Density-matrix bounds for GaS as its bond stretches, (7e, 7o)

The bond length is set to r = 1.8, 2.07, 2.5, 3, 3.5 and 4.1 Å. At each point H is the Coulomb Hamiltonian of 7 electrons in the 7 natural orbitals of a ²A₁ CASSCF/cc-pVDZ solution, with 20 inner orbitals (11 a₁, 1 a₂, 4 b₁, 4 b₂) kept full. The orbitals are instead those of ²B₁ at 2.5, 3, 3.5 and 4.1 Å. This finite model is defined by its integrals in double precision, and its lower bounds say nothing about the continuum.

Orbitals at 2.07 Å (C2v labels; main atomic weights):
1 (b₁), 2 (b₂): π; S 3p 82%, Ga 4p 17%
3 (a₁): σ; S 3p 48%, Ga 4s 40%
4 (a₁): nonbonding σ; Ga 4p 38%, Ga 4s 35%
5 (b₁), 6 (b₂): π*; Ga 4p 66%, S 3p 16%, non-valence 18%
7 (a₁): σ*; Ga 4p 33%, S 3p 21%, non-valence 29%

E(r) is H's lowest doublet eigenvalue, in millihartree (mEh) from −2320.749 hartree. The correlation energy will mean its depth below Φ, the high-spin determinant of these orbitals with most weight in that state. How do the lower bounds hold up along this path, and what do they prove about its shape?

Energy bounds are rounded outwards (lower ones down, upper ones up). The gaps and percentages that follow come from the printed numbers.

⟨H⟩ is linear in the one- and two-electron density matrices (the moments), so its minimum under conditions that every state obeys is a lower bound, here certified in interval arithmetic. The minimizing moments are called the optimum. With annihilators a, occupations n = a†a and their total N, ⟨B†B⟩ ≥ 0 for any linear combination B of monomials aa (D), a†a† (Q) or a†a (G). For aaa (T1) or a†aa (T2), the three-electron terms cancel in ⟨B†B + BB†⟩ ≥ 0. With S_z = S = 1/2, the sum rules are ⟨X(N↑ − 4)⟩ = ⟨X(N↓ − 3)⟩ = ⟨XS₊⟩ = 0 for X = 1 or a†a.

Full CI gives the trial state Ψ, which is numerically exact, so the gaps below are the lower bounds' own slack.
r | state | natural occupations | weight of Φ | correlation energy | E ≤
1.8 Å | ²A₁ | 1.97 1.97 1.96 1.01 0.03 0.03 0.02 | 0.95 | 59.7 | −21.213
2.07 Å | ²A₁ | 1.96 1.96 1.95 1.01 0.04 0.04 0.03 | 0.94 | 67.9 | −67.687
2.5 Å | ²B₁ | 1.98 1.97 1.93 1.00 0.06 0.03 0.03 | 0.94 | 44.4 | −51.828
3 Å | ²B₁ | 1.98 1.95 1.91 1.00 0.07 0.05 0.05 | 0.92 | 48.2 | −22.829
3.5 Å | ²B₁ | 1.97 1.93 1.86 1.00 0.14 0.06 0.04 | 0.87 | 55.6 | 8.031
4.1 Å | ²B₁ | 1.99 1.93 1.60 1.00 0.40 0.04 0.04 | 0.72 | 80.9 | 31.785

Lower bounds, with each gap as a share of the correlation energy:
r | DQ | DQG | DQG+T1 | DQG+T1+T2
1.8 Å | −295 (459%) | −27.21 (10%) | −23.173 (3.3%) | −21.375 (0.27%)
2.07 Å | −404 (495%) | −75.19 (11%) | −70.54 (4.2%) | −67.947 (0.38%)
2.5 Å | −473 (949%) | −60.61 (20%) | −55.43 (8.1%) | −52.007 (0.40%)
3 Å | −626 (1251%) | −34.05 (23%) | −28.47 (12%) | −23.051 (0.46%)
3.5 Å | −731 (1329%) | −3.58 (21%) | 1.25 (12%) | 7.773 (0.46%)
4.1 Å | −837 (1074%) | 22.77 (11%) | 25.86 (7.3%) | 31.487 (0.37%)
mean seconds | 0.2 | 0.5 | 0.9 | 5.9

Next is the DQG optimum, uncertified. An eigenvalue is the least value of a condition's mean square over B with coefficients of norm 1 (– if above −10⁻⁵). At 2.5 Å, 3 Å, 3.5 Å and 4.1 Å another doublet is so close that the optimum may resemble a mixture of states.
r | DQG gap | largest difference from Ψ's occupations | T1 eigenvalue | T2 eigenvalue | gap closed by T1
1.8 Å | 5.997 | 0.0089 | −0.0072 | −0.011 | 67%
2.07 Å | 7.503 | 0.016 | −0.0088 | −0.013 | 62%
2.5 Å | 8.782 | 0.078 | −0.012 | −0.017 | 59%
3 Å | 11.221 | 0.11 | −0.024 | −0.031 | 50%
3.5 Å | 11.611 | 0.11 | −0.029 | −0.043 | 42%
4.1 Å | 9.015 | 0.063 | −0.026 | −0.045 | 34%

At 2.07 Å, Ψ has the leading weights |2221000⟩ 0.935, |1121110⟩ 0.0094, |2211001⟩ 0.0066 (digits are occupations of that point's natural orbitals, in order). The DQG optimum violates T2, for example on orbitals 1, 2 [π] and 5, 6 [π*]. Take B₁ = a†₂↓a₆↑a₁↑ and B₂ = a†₆↓a₆↑a₅↑ (braces are anticommutators).
rounded mean of | Ψ | DQG
{B₁†, B₁} = n₁↑(1−n₂↓)n₆↑ + (1−n₁↑)n₂↓(1−n₆↑) = n₂↓ − n₁↑n₂↓ + n₁↑n₆↑ − n₂↓n₆↑ | 0.022 | 0.030
{B₂†, B₂} = n₅↑n₆↑(1−n₆↓) + (1−n₅↑)(1−n₆↑)n₆↓ | 0.008 | −0.001
{B₁†, B₂} = [n₆↑ + (1−n₆↑)]a†₁↑a†₆↓a₅↑a₂↓ = a†₁↑a†₆↓a₅↑a₂↓ | −0.012 | −0.012
The last column's −0.001 for B₂ is already impossible, and the cross term makes it worse. For B = B₁ + 2B₂, ⟨B†B + BB†⟩ = 0.030 − 4×0.001 − 4×0.012 = −0.022, against 0.006 in Ψ. Alone, this 2×2 block gives E ≥ −75.07, closing 1.6% of the gap.

That optimum also violates T1, for example on orbitals 1 [π], 3 [σ] and 5 [π*]. Take B₁ = a₅↓a₃↓a₃↑ and B₂ = a₅↓a₁↓a₁↑.
rounded mean of | Ψ | DQG
{B₁†, B₁} = n₃↑n₃↓n₅↓ + (1−n₃↑)(1−n₃↓)(1−n₅↓) = 1 − n₃↑ − n₃↓ − n₅↓ + n₃↑n₃↓ + n₃↑n₅↓ + n₃↓n₅↓ | 0.018 | 0.018
{B₂†, B₂} = n₁↑n₁↓n₅↓ + (1−n₁↑)(1−n₁↓)(1−n₅↓) | 0.003 | −0.001
{B₁†, B₂} = [n₅↓ + (1−n₅↓)]a†₃↑a†₃↓a₁↓a₁↑ = a†₃↑a†₃↓a₁↓a₁↑ | 0.006 | 0.008
The last column's −0.001 for B₂ is already impossible, and the cross term makes it worse. For B = B₁ − 2B₂, ⟨B†B + BB†⟩ = 0.018 − 4×0.001 − 4×0.008 = −0.018, against 0.006 in Ψ. Alone, this 2×2 block gives E ≥ −75.14, closing 0.7% of the gap.

At 3.5 Å, where the DQG gap is largest in mEh, Ψ has the leading weights |2221000⟩ 0.871, |2201200⟩ 0.041, |2211100⟩ 0.021. The DQG optimum violates T2, for example on orbitals 1 [S 3pπ], 3 [σ], 4 [S 3pπ], 5 [σ*] and 6 [Ga 4pπ]. Take B₁ = a†₃↑a₆↓a₄↓ and B₂ = a†₅↑a₄↓a₁↓.
rounded mean of | Ψ | DQG
{B₁†, B₁} = (1−n₃↑)n₄↓n₆↓ + n₃↑(1−n₄↓)(1−n₆↓) = n₃↑ − n₃↑n₄↓ − n₃↑n₆↓ + n₄↓n₆↓ | 0.900 | 0.850
{B₂†, B₂} = n₁↓n₄↓(1−n₅↑) + (1−n₁↓)(1−n₄↓)n₅↑ | 0.008 | −0.002
{B₁†, B₂} = −[n₄↓ + (1−n₄↓)]a†₅↑a†₆↓a₃↑a₁↓ = −a†₅↑a†₆↓a₃↑a₁↓ | −0.062 | −0.105
The last column's −0.002 for B₂ is already impossible, and the cross term makes it worse. For B = B₁ + 5B₂, ⟨B†B + BB†⟩ = 0.850 − 25×0.002 − 10×0.105 = −0.250, against 0.480 in Ψ. Alone, this 2×2 block gives E ≥ −3.46, closing 1.0% of the gap.

That optimum also violates T1, for example on orbitals 2 [Ga 4sσ], 5 [σ*] and 7 [Ga 4pπ]. For B = a₇↓a₅↑a₂↓, {B†, B} = n₂↓n₅↑n₇↓ + (1−n₂↓)(1−n₅↑)(1−n₇↓) = 1 − n₂↓ − n₅↑ − n₇↓ + n₂↓n₅↑ + n₂↓n₇↓ + n₅↑n₇↓ has the mean 0.012 in Ψ, but −0.006 in that optimum. Alone, this inequality gives E ≥ −3.52, closing 0.5% of the gap.

At 4.1 Å, Ψ has the leading weights |2221000⟩ 0.720, |2201200⟩ 0.138, |2211100⟩ 0.098. The DQG optimum violates T1, for example on orbitals 1 [S 3pπ], 3 [σ] and 4 [S 3pπ]. For B = a₄↓a₃↓a₁↓, {B†, B} = n₁↓n₃↓n₄↓ + (1−n₁↓)(1−n₃↓)(1−n₄↓) = 1 − n₁↓ − n₃↓ − n₄↓ + n₁↓n₃↓ + n₁↓n₄↓ + n₃↓n₄↓ has the mean 0.002 in Ψ, but −0.013 in that optimum. Alone, this inequality, the better of two tried, gives E ≥ 22.92, closing 1.7% of the gap.

One point's lower bound and another's upper bound enclose E(4.1 Å) − E(2.07 Å), which the trial energies put at 99.472.
conditions | at least | at most | width over that
DQG | 22.77 − (−67.687) = 90.457 | 31.785 − (−75.19) = 106.975 | 17%
DQG+T1 | 25.86 − (−67.687) = 93.547 | 31.785 − (−70.54) = 102.325 | 8.8%
DQG+T1+T2 | 31.487 − (−67.687) = 99.174 | 31.785 − (−67.947) = 99.732 | 0.56%
DQG proves that 2.07 Å is the lowest of these points in this orbital space, whereas DQ cannot rule out 1.8 Å, 2.5 Å, 3 Å, 3.5 Å or 4.1 Å.